Second-order bounds on the quadrupole moment Θ_xx of 5-hydroxyindole

5-Hydroxyindole, C₈H₇NO, has the SMILES Oc1ccc2[nH]ccc2c1, whose order numbers its heavy atoms. It is held planar, with these (y, z) in Å: O1 (0.64, −3.27), C2 (0.25, −1.95), C3 (−1.15, −1.72), C4 (−1.65, −0.42), C5 (−0.73, 0.63), N6 (−0.94, 2.00), C7 (0.29, 2.64), C8 (1.29, 1.71), C9 (0.67, 0.42), C10 (1.16, −0.91), H on O1 (1.61, −3.31). The other hydrogens lie on the outer bisectors, with C–H = 1.09 Å and N–H = 1.01 Å. Ĥ is the Coulomb Hamiltonian of 8 of its 12 valence π electrons (62 electrons in all are frozen) in 8 orbitals: π₃² π₄² π₅² π₆² of Hartree–Fock (RHF) in 6-31G, and the 4 virtual π combinations closest to the STO-3G space. Its rounded integrals define a finite-basis problem, not the continuum one. Energies are in Eh, with totals counted from E(RHF) = −436.152 Eh. The Fock levels are π₃ −0.443 (20% on O1), π₄ −0.388 (26% on C8), π₅ −0.288 (24% on C10), π₆ −0.285 (24% on C3), π₇ 0.200 (22% on C4), π₈ 0.259 (33% on C2), π₉ 0.333 (33% on C8) and π₁₀ 0.472 (21% on C9). Percentages are uncertified weights of orbitals on atoms and, below, of vectors in excitations i → a of the RHF determinant (only the largest are listed).

ψ is the lowest of 1764 ¹A′ states (in Cs), and A is the quadrupole moment Θ_xx, ½Σq(3x² − r²) over all charges q, about the centre of nuclear charge (in ea₀²). Operators are projected on these states. Enclose ⟨A⟩ in ψ with a width quadratic in the error of the trial states φ: configuration interaction truncated by excitation rank. A sharp floor under the second level may be used. Bounds are rounded outwards. Widths are taken from the printed bounds; other table entries, intermediate steps and diagnostics use unrounded values.

As exceptions, shares of the width and ratios quoted in the text come from the printed numbers. The bound s on the sine of φ's angle to ψ is rounded up.

The one-electron matrix of A has the rounded eigenvalues 0.68, 2.67, 3.16, 4.33, 6.01, 8.03, 8.78, 12.34, and the nuclei and frozen electrons add −56.88. Filling the unrounded ones from either end with 4 pairs gives A₋ = −35.2 ≤ A ≤ A₊ = 13.5. The second ¹A′ level (28% π₅ → π₇), rounded down, is β = 0.163. A verified Cholesky factorization of Ĥ − β plus a rank-one term proves that only ψ lies below it (this step needs the whole matrix, and is not timed below). Let E and a be the means in φ, r = (Ĥ − E)φ, σ = ‖r‖ and f = (A − a)φ. By Temple and Eckart, the sine of φ's angle to ψ is at most s = σ/√(σ² + (β − E)²).

For x ⊥ φ, subtracting [Ĥ, |x⟩⟨φ| − |φ⟩⟨x|] from A leaves ⟨A⟩ unchanged since ψ is an eigenstate (the hypervirial theorem). In φ, the mean becomes a′ = a − 2⟨r, x⟩ and the spread ρ = ‖f − Kx‖, where K is Ĥ − E projected off φ. Splitting ψ along and across φ then puts ⟨A⟩ between a′ ∓ 2sρ + s²(A∓ − a′ ∓ 2σ‖x‖), and solving Kx ≈ f removes the term linear in s.

CISDTQ5 has E = −0.0733 and σ = 0.01289, so s = 0.01289/√(0.01289² + 0.2363²) ≈ 0.0545. It has a = −10.272, ‖f‖ = 5.623 and ⟨r, f⟩ = 4.61×10⁻⁵. On f, K has mean 0.48976 and root mean square 0.50225, so the best multiple is x = (0.48976/0.50225²) f = 1.94 f, with ρ = 5.623×√(1 − (0.48976/0.50225)²) ≈ 1.25. With x minimizing ρ among m vectors f, Kf, …:
m | ms | ρ | ‖x‖ | a′ | 2sρ | lower | upper
0 | – | 5.62 | 0 | −10.272 | 0.612 | −11.0 | −9.5
1 | 7 | 1.25 | 10.9 | −10.272 | 0.136 | −10.49 | −10.06
2 | 15 | 0.583 | 11.7 | −10.271 | 0.0635 | −10.41 | −10.13
4 | 25 | 0.205 | 12.1 | −10.271 | 0.0223 | −10.37 | −10.17
8 | 38 | 0.0239 | 12.2 | −10.271 | 0.00260 | −10.35 | −10.19
16 | 58 | 0.000495 | 12.2 | −10.271 | 5.39×10⁻⁵ | −10.35 | −10.19

At m = 8 the bounds are −10.271 − 0.00260 − 0.00296×(24.93 + 0.31) and −10.271 + 0.00260 + 0.00296×(23.77 + 0.31). The two terms in ρ are then 3.2% of the width, against 82% at m = 0. The last x is 21% π₆ → π₉, 15% π₄ → π₈ and 9.3% π₆ → π₈, and its largest contributions to a′ − a are 0.00025 (π₄² π₅² π₆² → π₇² π₈² π₉²), 8.8×10⁻⁵ (π₃ π₄² π₅ π₆² → π₇² π₈ π₉² π₁₀) and 6.9×10⁻⁵ (π₃ π₄² π₅² π₆ → π₇² π₈ π₉² π₁₀).

Diagonalization gives −10.2712, from which these errors are counted. Each row uses the first m within 15% of its best width (before clipping to A's range), and the last column divides its width by 0.165, the distance from RHF's −10.436 to the uncertified true −10.271 (A₋ or A₊ marks a bound no better than that):
φ | dimension | σ | s | error of a | of the last a′ | width at m = 0 | m used | lower | upper | relative width
RHF | 1 | 0.241 | 0.828 | −0.17 | −0.014 | 49 | 1 | A₋ | A₊ | 300
CISD | 153 | 0.0835 | 0.340 | −0.042 | −0.0022 | 15 | 4 | −13.6 | −7.0 | 40
CISDT | 569 | 0.0764 | 0.313 | −0.018 | −0.0034 | 13 | 4 | −13.1 | −7.5 | 34
CISDTQ | 1195 | 0.0157 | 0.0664 | −0.0017 | −3.9×10⁻⁵ | 1.8 | 8 | −10.39 | −10.16 | 1.4
CISDTQ5 | 1611 | 0.0129 | 0.0545 | −0.00033 | −4.5×10⁻⁵ | 1.5 | 8 | −10.35 | −10.19 | 0.97
CISDTQ56 | 1747 | 0.00116 | 0.00490 | −8.1×10⁻⁶ | 3.6×10⁻⁷ | 0.12 | 16 | −10.2719 | −10.2706 | 0.0079

From CISD to CISDTQ56, s falls 69-fold, the plain width 120-fold and the corrected one 5100-fold. The RHF value, −10.43649, is first excluded by CISDTQ, and CISDTQ56 proves that correlation in this space raises ⟨A⟩ by 0.1645 to 0.1659 ea₀². ⟨A⟩ is negative, as CISD is the first to prove. Of the uncertified shift, 0.165, changes of occupation (chiefly π₄ −0.045, π₅ −0.064, π₆ −0.068, π₇ +0.079 and π₈ +0.056) supply 0.045. The other 0.120 is off-diagonal, A_pq times the density matrix, with its largest terms from π₄–π₅ (2×1.81×0.0117 ≈ 0.042), π₆–π₇ (2×0.770×0.0209 ≈ 0.032) and π₄–π₈ (2×1.98×0.00735 ≈ 0.029).